Seven particles with anharmonic springs: the lowest level of each permutation symmetry

Seven particles of equal mass move in the three-dimensional continuum at zero total momentum, with H = Σpᵢ²/2m + Σv(rᵢⱼ) over 21 pairs and v(r) = r² + r⁴. Units are ħ = m = 1. Functions of their positions are sorted by Young diagrams, from the symmetric [7] to the antisymmetric [1,1,1,1,1,1,1]. Bound the bottom E of the spectrum for each diagram. Which orderings follow?

Bounds and ranges are rounded outwards (lower ends down, upper ends up). Gaps come from the printed numbers.

Pairs. At zero total momentum H is the sum over pairs of ap² + v with a = 2/7 (Hall–Post), so an even pair is above that operator's lowest even level, and an odd pair above its lowest odd one. These are at least 2.191 and 3.902. On average, even pairs outnumber odd ones by the diagram's content, Σ(column − row).
Stars. H is also half the sum, over each choice of a central particle, of the others moving independently around it in ap² + v with a = 1/6 (Lévy-Leblond). They must fill its levels as if each column of the diagram were one kind of fermion. Let Fₙ be the sum of the lowest n states; labels such as 1p count the levels within a partial wave. A column of length n then contributes [(7 − n)Fₙ + nFₙ₋₁]/2. The lowest states are at or above 1.597 (1s), 2.828 (1p ×3) and 4.160 (1d ×5).
diagram | content | even, odd pairs | pairs: E ≥
[7] | 21 | 21, 0 | 46.01
[6,1] | 14 | 17.5, 3.5 | 51.99
[5,2] | 9 | 15, 6 | 56.27
[5,1,1] | 7 | 14, 7 | 57.98
[4,3] | 6 | 13.5, 7.5 | 58.84
[4,2,1] | 3 | 12, 9 | 61.41
[4,1,1,1] | 0 | 10.5, 10.5 | 63.97
[3,3,1] | 1 | 11, 10 | 63.12
[3,2,2] | −1 | 10, 11 | 64.83
[3,2,1,1] | −3 | 9, 12 | 66.54
[3,1,1,1,1] | −7 | 7, 14 | 69.96
[2,2,2,1] | −6 | 7.5, 13.5 | 69.10
[2,2,1,1,1] | −9 | 6, 15 | 71.67
[2,1,1,1,1,1] | −14 | 3.5, 17.5 | 75.95
[1,1,1,1,1,1,1] | −21 | 0, 21 | 81.94
Stars beat pairs for none of these; for [1,1,1,1,1,1,1] they give 3.5 F₆ ≥ 64.40.

Upper bounds come from one determinant for each column, a product that has exactly that symmetry because the columns fill nested sets of oscillator orbitals, the lowest being exp(−r²/2s), filled in the order x, y, z, xx, xy, xz, yy, …. With Q quanta, their internal kinetic energy is (Q + 9)/2s, and their potential energy is a sum of Talmi integrals Iₖ, the means of v in the densities r²ᵏ exp(−r²/2s). As v is convex in r², any tangent α + λr² lies below it, and that solvable problem bounds E from the same side (envelope theory). The gap to the best lower bound is relative to the trial state's kinetic energy.
diagram | Q | ⟨V⟩ | s | E ≤ | envelope: E ≥ | gap
[7] | 0 | 21I₀ | 0.164 | 46.25 | 42.44 | 0.87%
[6,1] | 1 | (35/2)I₀ + (7/2)I₁ | 0.161 | 52.31 | 47.93 | 1.0%
[5,2] | 2 | (59/4)I₀ + (11/2)I₁ + (3/4)I₂ | 0.157 | 58.49 | 53.54 | 6.3%
[5,1,1] | 2 | 14I₀ + 7I₁ | 0.158 | 58.34 | 53.54 | 1.0%
[4,3] | 3 | (51/4)I₀ + 6I₁ + (9/4)I₂ | 0.154 | 64.78 | 59.27 | 14%
[4,2,1] | 3 | (23/2)I₀ + (17/2)I₁ + I₂ | 0.155 | 64.54 | 59.27 | 8.1%
[4,1,1,1] | 3 | (21/2)I₀ + (21/2)I₁ | 0.156 | 64.35 | 59.27 | 0.99%
[3,3,1] | 4 | (39/4)I₀ + (17/2)I₁ + (11/4)I₂ | 0.153 | 70.86 | 65.10 | 14%
[3,2,2] | 4 | 9I₀ + 10I₁ + 2I₂ | 0.153 | 70.71 | 65.10 | 13%
[3,2,1,1] | 4 | (33/4)I₀ + (23/2)I₁ + (5/4)I₂ | 0.153 | 70.57 | 65.10 | 9.5%
[3,1,1,1,1] | 5 | (27/4)I₀ + (109/8)I₁ − 2I₂ + (21/8)I₃ | 0.15 | 77.39 | 71.03 | 14%
[2,2,2,1] | 5 | 6I₀ + (25/2)I₁ + (5/2)I₂ | 0.151 | 76.78 | 71.03 | 12%
[2,2,1,1,1] | 6 | (81/16)I₀ + (231/16)I₁ − (33/16)I₂ + (57/16)I₃ | 0.148 | 83.83 | 77.07 | 13%
[2,1,1,1,1,1] | 7 | (25/8)I₀ + (67/4)I₁ − (35/8)I₂ + (11/2)I₃ | 0.146 | 90.38 | 83.20 | 13%
[1,1,1,1,1,1,1] | 9 | (157/8)I₁ − (31/4)I₂ + (73/8)I₃ | 0.143 | 103.49 | 95.74 | 12%

What follows. The bounds order 95 of the 105 pairs of diagrams, through chains of these steps: [7] is below [6,1]; [6,1] is below [5,2] and [5,1,1]; [5,2] and [5,1,1] are below [4,3], [4,2,1] and [4,1,1,1]; [4,3], [4,2,1] and [4,1,1,1] are below [3,3,1], [3,2,2] and [3,2,1,1]; [3,3,1], [3,2,2] and [3,2,1,1] are below [3,1,1,1,1] and [2,2,2,1]; [3,1,1,1,1] is below [2,1,1,1,1,1]; and more. Among them are [5,1,1] < [4,3], [4,1,1,1] < [3,3,1] and [4,1,1,1] < [3,2,2], where neither diagram comes from the other by moving boxes downwards. The step from [7] to [6,1] costs between 5.74 and 6.30.